Gap of a valence-bond solid of spin 2

An infinite chain repeats the sites A, B, of spins 2, 2. H = Σhᵢ has P(4) on AB and P(2) + 2P(3) + 3P(4) on BA, where P(J) projects two neighbours on total spin J. Bound the bulk gap Δ.

All bounds are rounded outwards (lower ones down, upper ones up). The percentage width comes from the printed bounds, as does the percentage after “at least”, which is rounded down.

The ground state Ω has n = 1, 3 spin-½ singlets on AB, BA, which caps J at 3, 1, and is unique by the AKLT argument. With x = Sᵢ·Sᵢ₊₁:
AB: J = 0, 1, 2, 3, 4 has x = −6, −5, −3, 0, 4, so h = (x + 6)(x + 5)(x + 3)x/2520
BA: J = 0, 1, 2, 3, 4 has x = −6, −5, −3, 0, 4, so h = (x + 6)(x + 5)(3x² − 19x + 56)/840

Upper bounds. The single mode ΣuᵢSᵢᶻΩ is orthogonal to Ω. Sᵢᶻ raises a bond's total spin J by at most 1, so the bond costs K|uᵢ − uᵢ₊₁|², with K the product of the top J's probability, the mean squared matrix element and the first penalty. Correlations are ⟨SᵢᶻSⱼᶻ⟩ = (Sᵢ+1)(Sⱼ+1)/3 times −n/(n+2) for each bond between.
bond | J: probability | squared element | K | −n/(n+2)
AB | 0: 1/10, 1: 27/100, 2: 7/20, 3: 7/25 | 3 → 4: 3/7 | 3/25 | −1/3
BA | 0: 2/5, 1: 3/5 | 1 → 2: 7/6 | 7/10 | −3/5
For uᵢ = (−1)ⁱ a cell has energy 82/25 and squared norm 14, so Δ ≤ 41/175. Optimizing a plane wave that alters Ω's matrix-product tensors on 1, 2, 3 sites (10, 62, 202 parameters, 0.2 s) gives Δ ≤ 0.198, 0.1680, 0.1663 at a phase per cell of 0. On 2 sites, waves with Sᶻ = 0, 1, 2 give 0.1680, 0.1680, 0.463.

On three sites the penalized spins of the two bonds overlap by 6j symbols. The lowest sectors of h₁ + h₂ with several states in which both bonds can be penalized:
sites | total spin | bond spins | overlaps | least nonzero level
ABA | 2 | 4 × 2,3,4 | [[6√5/35,3√7/70,1/70]] | 4900E⁴ − 34300E³ + 82451E² − 79187E + 24696 = 0, E = 0.6072
ABA | 3 | 4 × 2,3,4 | [[3√10/14,√21/14,1/14]] | 196E⁴ − 1372E³ + 3197E² − 2705E + 504 = 0, E = 0.2551
ABA | 4 | 4 × 2,3,4 | [[√110/14,√77/14,3/14]] | 196E³ − 1372E² + 3041E − 2085 = 0, E = 1.345
ABA | 5 | 4 × 3,4 | [[√3/2,1/2]] | 5/2
BAB has the same least levels as ABA.
Over all sectors, listed or not, the nonzero levels are at least 0.2551 on ABA and BAB. As H² ≥ Σ(hᵢ + hᵢ₊₁)² − Σhᵢ², and h² is at most its largest weight times h, H² ≥ γH holds with γ, set by BA, equal to 0.2551 + 0.2551 − 3, which is not positive.

Lower bounds. Let εₘ be the least nonzero level of m consecutive terms with open ends. Terms more than 1 apart commute, so their products are ≥ 0, and ‖h‖ ≤ 3. Squaring the block and adding its translates, as Knabe did, then gives Δ ≥ (mεₘ − 3)/(m − 1), which no length below makes positive. More flexibly, a semidefinite program makes Σᵢⱼhᵢhⱼ/(m − |i − j|) − γΣhᵢ/m + Y⊗1 − 1⊗Y ≥ 0 on the block, where Y acts on the excited states of m − 1 terms, within each total spin. Over all translates Y cancels and only distant products are missing, so H² ≥ γH and Δ ≥ γ.
m | largest matrix | εₘ ≥ | its total spin and sites | unknowns in Y | γ | seconds
2 | 5 | 0.2551 | 3, ABA | 4 | fails (≈ −0.54) | 0.04
3 | 17 | 0.2309 | 3, ABAB | 68 | 0.0680 | 0.2
4 | 70 | 0.2071 | 3, ABABA | 1103 | 0.1583 | 2
5 | 295 | 0.1974 | 4, ABABAB | – | not run | 0.4

What mattered at m = 4. Each version of that inequality is limited by a worst block state (uncertified), whose products at distance 0, 1, … add up to about the best γ, in units of its energy. With Y = 0 it has 17, 33, 33, 17% of its energy on successive terms (averaged over degenerate states), whereas Y forces equal shares, on average over where the block starts.
version | % of its energy in the leading parts of h | products by distance | γ
Y = 0 | AB(4): 52, BA(2): 45, BA(3): 3, the rest: <1 | 1.028, −1.169, 0.127, 0.002 | none
no products beyond distance 1 | AB(4): 52, BA(2): 44, BA(3): 4, the rest: <1 | 1.046, −1.162 | none
full | AB(4): 53, BA(2): 45, BA(3): 2, the rest: <1 | 1.022, −1.000, 0.134, 0.003 | 0.1583

So 0.1583 ≤ Δ ≤ 0.1663, a width of 4.8% of the upper bound. The bound from the best explicit u above is too high by at least 40%.